Three lower bounds compared for a Morse-like well

(a) A particle on the line has H = −d²/dx² + V with V = e^(−4x) + (1/2)e^(−2x) − 4e^(−x) (ħ²/2m = 1). E₀ is its lowest energy. Bound E₀ by a solvable potential, by a factorization and by Temple's inequality.
(b) As in (a), with V = e^(−4x) + (1/2)e^(−2x) − 6e^(−x).

Bounds are rounded outwards (lower ones down, upper ones up), and energy variances are rounded up. Gaps, percentages and ratios of misses come from the rounded numbers as printed.

(a) Put y = e^(−x) > 0, so that y′ = −y and V = y⁴ + y²/2 − 4y.

The Morse potential V₀ = 81y²/25 − 144y/25 has levels eₙ = −(11/10 − n)² for n < 11/10, and a continuum from 0. Since
  V − V₀ = y⁴ − 137y²/50 + 44y/25 = y²(y − 1)² + 2y(y − 187/200)² + 231y/20000 ≥ 0
min–max gives E₀ ≥ −121/100.

For real W(x), integrating ‖ψ′ + Wψ‖² by parts gives H = A†A + U, with A = d/dx + W and U = V + W′ − W². As A†A ≥ 0, E₀ ≥ inf U, and a number lies under U if the difference can be written with no negative term. With W = ky² + by + a, U = (1 − k²)y⁴ − 2bky³ + (−2ak − b² − 2k + 1/2)y² − (2ab + b + 4)y − a², and inf U is largest near a = 0.902, b = −1.20 and k = −0.679. For W = −2y²/3 − 6y/5 + 9/10,
  W′ = 4y²/3 + 6y/5 and W² = 4y⁴/9 + 8y³/5 + 6y²/25 − 54y/25 + 81/100
  U = 5y⁴/9 − 8y³/5 + 239y²/150 − 16y/25 − 81/100
  U + 181/200 = (5/9)(y² − 36y/25 + 3/8)² + (37/1500)(y − 30/37)² + 39/59200 ≥ 0
so E₀ ≥ −181/200 = −0.905.

Let E₁ be the bottom of the rest of the spectrum. The Morse potential V₀ = 4y² − 34y/5 has levels eₙ = −(6/5 − n)² for n < 6/5, and a continuum from 0. Since
  V − V₀ = y⁴ − 7y²/2 + 14y/5 = y²(y − 1)² + 2y(y − 9/8)² + 43y/160 ≥ 0
min–max gives E₁ ≥ −1/25 > −1/12. If E₁ ≥ ρ, then (H − E₀)(H − ρ) ≥ 0, so a state of mean energy η < ρ and variance σ² gives Temple's bounds η − σ²/(ρ − η) ≤ E₀ ≤ η.

For ψ = φ = y e^(−5y/2), (H + 1)ψ = (y⁴ − 23y²/4 + 7y/2)φ. Averaging over the normalized φ², ⟨yⁿ⁺¹⟩/⟨yⁿ⟩ = (n + 2)/5, so ⟨y⟩ = 2/5, ⟨y²⟩ = 6/25, ⟨y³⟩ = 24/125, ⟨y⁴⟩ = 24/125, ⟨y⁵⟩ = 144/625, ⟨y⁶⟩ = 1008/3125 and ⟨y⁸⟩ = 72576/78125. Then
  (ψ, (H + 1)ψ) = ⟨y⁴ − 23y²/4 + 7y/2⟩ = 24/125 − 69/50 + 7/5 = 53/250
  ‖(H + 1)ψ‖² = ⟨y⁸ − 23y⁶/2 + 7y⁵ + 529y⁴/16 − 161y³/4 + 49y²/4⟩ = 72576/78125 − 11592/3125 + 1008/625 + 1587/250 − 966/125 + 147/50 = 30651/78125
so η = −1 + 53/250 = −197/250 and σ² = 30651/78125 − (53/250)² < 0.348. Thus E₀ ≥ −197/250 − 0.348/(−1/12 + 197/250) > −1.282.

So −0.905 ≤ E₀ ≤ −0.788, a gap of 13% of the binding energy. Numerically (uncertified) E₀ ≈ −0.8813. On the same scale the lower bounds −1.210, −0.905 and −1.282 miss it by 37%, 2.7% and 45%, and the upper by 11%. Here the factorization comes 0.3287/0.0237 ≈ 14 times closer than the solvable potential.

(b) Put y = e^(−x) > 0, so that y′ = −y and V = y⁴ + y²/2 − 6y.

The Morse potential V₀ = 4y² − 42y/5 has levels eₙ = −(8/5 − n)² for n < 8/5, and a continuum from 0. Since
  V − V₀ + 11/80 = y⁴ − 7y²/2 + 12y/5 + 11/80 = (y − 11/10)²(y² + 11y/5 + 119/1100) + (6/275)(y − 11/20)² ≥ 0
min–max gives E₀ ≥ −64/25 − 11/80 = −1079/400.

With W = ky² + by + a, U = (1 − k²)y⁴ − 2bky³ + (−2ak − b² − 2k + 1/2)y² − (2ab + b + 6)y − a², and inf U is largest near a = 1.39, b = −1.27 and k = −0.714. For W = −7y²/10 − 32y/25 + 7/5,
  W′ = 7y²/5 + 32y/25 and W² = 49y⁴/100 + 224y³/125 − 201y²/625 − 448y/125 + 49/25
  U = 51y⁴/100 − 224y³/125 + 2777y²/1250 − 142y/125 − 49/25
  U + 13/6 = (y − 5/4)²[(51/100)(y − 517/1020)² + 49/40800] + 19y/8000 + 1/15360 ≥ 0
so E₀ ≥ −13/6 > −2.167.

The Morse potential V₀ = 4y² − 26y/3 has levels eₙ = −(5/3 − n)² for n < 5/3, and a continuum from 0. Since
  V − V₀ = y⁴ − 7y²/2 + 8y/3 = y²(y − 1)² + 2y(y − 9/8)² + 13y/96 ≥ 0
min–max gives E₁ ≥ −4/9.

For ψ = φ = y² e^(−3y), (H + 4)ψ = (y⁴ − 17y²/2 + 9y)φ. Averaging over the normalized φ², ⟨yⁿ⁺¹⟩/⟨yⁿ⟩ = (n + 4)/6, so ⟨y⟩ = 2/3, ⟨y²⟩ = 5/9, ⟨y³⟩ = 5/9, ⟨y⁴⟩ = 35/54, ⟨y⁵⟩ = 70/81, ⟨y⁶⟩ = 35/27 and ⟨y⁸⟩ = 1925/486. Then
  (ψ, (H + 4)ψ) = ⟨y⁴ − 17y²/2 + 9y⟩ = 35/54 − 85/18 + 6 = 52/27
  ‖(H + 4)ψ‖² = ⟨y⁸ − 17y⁶ + 18y⁵ + 289y⁴/4 − 153y³ + 81y²⟩ = 1925/486 − 595/27 + 140/9 + 10115/216 − 85 + 45 = 8375/1944
so η = −4 + 52/27 = −56/27 and σ² = 8375/1944 − (52/27)² = 3493/5832. Thus E₀ ≥ −56/27 − (3493/5832)/(−4/9 + 56/27) = −7735/3168 > −2.442.

So −2.167 ≤ E₀ ≤ −2.074, a gap of 4.3% of the binding energy. Numerically (uncertified) E₀ ≈ −2.1424. On the same scale the lower bounds −2.698, −2.167 and −2.442 miss it by 26%, 1.1% and 14%, and the upper by 3.2%. Here the factorization comes 0.2996/0.0246 ≈ 12 times closer than Temple's inequality.